Bounds on the magnetization curve of the spin-3/2 Heisenberg antiferromagnet on a bond-depleted hyperkagome lattice, J = (1, 1)

Spins 3/2 sit on an infinite hyperkagome lattice with 1/4 of its bonds removed. Its 3D cell has six sites (A1 to A3, B1 to B3), and B2(−1,0,0) is B2 shifted by (−1,0,0) cells. Each cell's nine bonds form two symmetry classes:
class 1, J₁ = 1: A1–B1, A1–B2(−1,0,0), A2–B1(0,−1,0), A2–B3, A3–B2, A3–B3(1,1,1) (making chains)
class 2, J₂ = 1: A1–A2, A1–A3, A2–A3 (making triangles)
H = Σ J Sᵢ·Sⱼ − h Σ Sᶻᵢ counts each bond once, with ħ = 1. Bound the ground-state energy per site e at every h ≥ 0, and the field h* at which all spins become polarized.

Decimal bounds and ranges are rounded outwards (lower ends down, upper ends up). Gaps and the trial energy's size come from the rounded bounds.

Let c₁, c₂ be the mean of ⟨S·S⟩ over each class, and m that of ⟨Sᶻ⟩, which by site letter is m = (1/2)m(A) + (1/2)m(B). Then e = c₁ + (1/2)c₂ − hm. A piece with total spin T has Tᶻ ≤ T, so any rising line under its levels, plotted against T, is an operator inequality in Tᶻ. Averaged over the piece's symmetry copies, it holds for these means in any state. S₁, S₂, … are a piece's spins as listed, and a sum of spins shares its letter with its quantum number.

The bond A1–B1 has levels −15/4, −11/4, −3/4, 9/4 at T = 0, 1, 2, 3, so c₁ ≥ max[−15/4, m(A) + m(B) − 15/4, 2m(A) + 2m(B) − 19/4, 3m(A) + 3m(B) − 27/4].
The bond A1–A2 likewise gives c₂ ≥ max[−15/4, 2m(A) − 15/4, 4m(A) − 19/4, 6m(A) − 27/4].
(a) On the triangle {A1, A2, A3}, T = S₁+S₂+S₃ gives S₁·S₂ + S₁·S₃ + S₂·S₃ = (1/2)T(T+1) − 45/8. Its lowest level for each T is −21/4, −15/4, −5/4, 9/4, 27/4 at T = 1/2, 3/2, 5/2, 7/2, 9/2, and Tᶻ averages to 3m(A). So
  3c₂ ≥ max[−21/4, (9/2)m(A) − 6, (15/2)m(A) − 15/2, (21/2)m(A) − 10, (27/2)m(A) − 27/2].
(b) On the two-arm star {A1, B1, B2(−1,0,0)}, K = S₂+S₃ and T = S₁+K give S₁·K = (1/2)T(T+1) − (1/2)K(K+1) − 15/8. Its lowest level for each T is −9/2, −6, −7/2, 0, 9/2 at T = 1/2, 3/2, 5/2, 7/2, 9/2, and Tᶻ averages to m(A) + 2m(B). So
  2c₁ ≥ max[−6, (5/2)m(A) + 5m(B) − 39/4, (7/2)m(A) + 7m(B) − 49/4, (9/2)m(A) + 9m(B) − 63/4].
(c) On the 5-site piece {A1, B1, B2(−1,0,0), A2, A3}, K = S₄+S₅, L = S₂+S₃+K and T = S₁+L give 4S₁·L + 3S₄·S₅ = 2T(T+1) − 2L(L+1) + (3/2)K(K+1) − 75/4. Its lowest level for each T is −117/4, −141/4, −153/4, −153/4, −141/4, −53/4, 51/4, 171/4 at T = 1/2, 3/2, 5/2, 7/2, 9/2, 11/2, 13/2, 15/2, and Tᶻ averages to 3m(A) + 2m(B). So
  8c₁ + 11c₂ ≥ max[−153/4, 9m(A) + 6m(B) − 195/4, 66m(A) + 44m(B) − 537/4, 78m(A) + 52m(B) − 625/4, 90m(A) + 60m(B) − 729/4].

Minimizing e under these, with c₁ ≤ 9/4, c₂ ≤ 9/4, |m(A)| ≤ 3/2 and |m(B)| ≤ 3/2, gives a broken line:
h | optimal c₁, c₂ | optimal m(A), m(B) | e ≥
0 to 14/11 | −3, −57/44 | 0, 3/4 | −321/88 − (3/8)h
14/11 to 28/11 | −11/4, −65/44 | 3/10, 7/10 | −307/88 − (1/2)h
28/11 to 23/5 | −1211/452, −691/452 | 71/226, 163/226 | −3113/904 − (117/226)h
23/5 to 43/7 | −7/4, −5/4 | 1/2, 1 | −19/8 − (3/4)h
43/7 to 7 | −35/36, −5/12 | 5/6, 19/18 | −85/72 − (17/18)h
7 to 25/3 | 0, 1/6 | 1, 5/4 | 1/12 − (9/8)h
25/3 to 9 | 3/4, 3/4 | 7/6, 4/3 | 9/8 − (5/4)h
above 9 | 9/4, 9/4 | 3/2, 3/2 | 27/8 − (3/2)h
As e is concave in h, and its slope is at least −3/2, only the corners need proof, each by a positive combination of the inequalities. For example:
  h = 0: e = (7/11)c₁ + (1/22)(8c₁ + 11c₂) ≥ −21/11 − 153/88 = −321/88
  h = 43/7: e = (2/7)(c₁ − 2m(A) − 2m(B)) + (1/4)(2c₂ − 5m(A)) + (5/28)(4c₁ − 7m(A) − 14m(B)) ≥ −19/14 − 5/4 − 35/8 = −391/56
  h = 9: e = (1/4)(2c₂ − 9m(A)) + (1/4)(4c₁ − 9m(A) − 18m(B)) ≥ −9/4 − 63/8 = −81/8

Trial states give upper bounds. In the cone state the spins have azimuth 0° at A1, 120° at A2, 240° at A3, 180° at B1, 60° at B2, 300° at B3, advancing by 240°, 240° and 0° per cell along the axes, and one polar angle θ. So e ≤ −(45/16) sin²θ + (27/8) cos²θ − (3/2)h cos θ, which is least at cos θ = (4/33)h, up to 1.
State 1 has all spins up: c₁ = 9/4, c₂ = 9/4 and m = 3/2, so e ≤ 27/8 − (3/2)h.

The pieces are added one at a time below. Gaps are relative to 2.812, the size of the trial energy at h = 0. The last column is what the inequalities allow once e is at most the trial energy, before that is rounded.
h | e ≥ from bonds | with (a) | with (b) | with (c) | e ≤ | gap | m over its saturated value
0 | −5.625 | −4.625 | −3.875 | −3.648 | −2.812 (cone) | 30% | ≤ 0.44
2 | −5.625 | −4.625 | −4.625 | −4.489 | −3.176 (cone) | 47% | ≤ 0.62
4 | −6.625 | −5.625 | −5.525 | −5.515 | −4.267 (cone) | 44% | 0.10 to 0.78
6 | −8.125 | −7.375 | −6.875 | −6.875 | −6.085 (cone) | 28% | 0.27 to 0.90
8 | −10.125 | −9.375 | −8.917 | −8.917 | −8.630 (cone) | 10% | 0.59 to 1.00

Above h = 9 the lower bound equals the polarized state's energy, so h* ≤ 9. The cone is lower than that state up to h = 33/4. Small tilts εu, with u = −4, −4, 7, 2, −3, 3 on A1, A2, A3, B1, B2, B3 and reversed with each step along the first axis, do better. As Σ(uᵢ − uⱼ)² is 370 and 242 by class, they change a cell's energy by ε²/2 times hΣSᵢuᵢ² − ΣJSᵢSⱼ(uᵢ − uⱼ)² = (309/2)h − 1377, which is negative for h < 918/103. So 8.912 ≤ h* ≤ 9.000.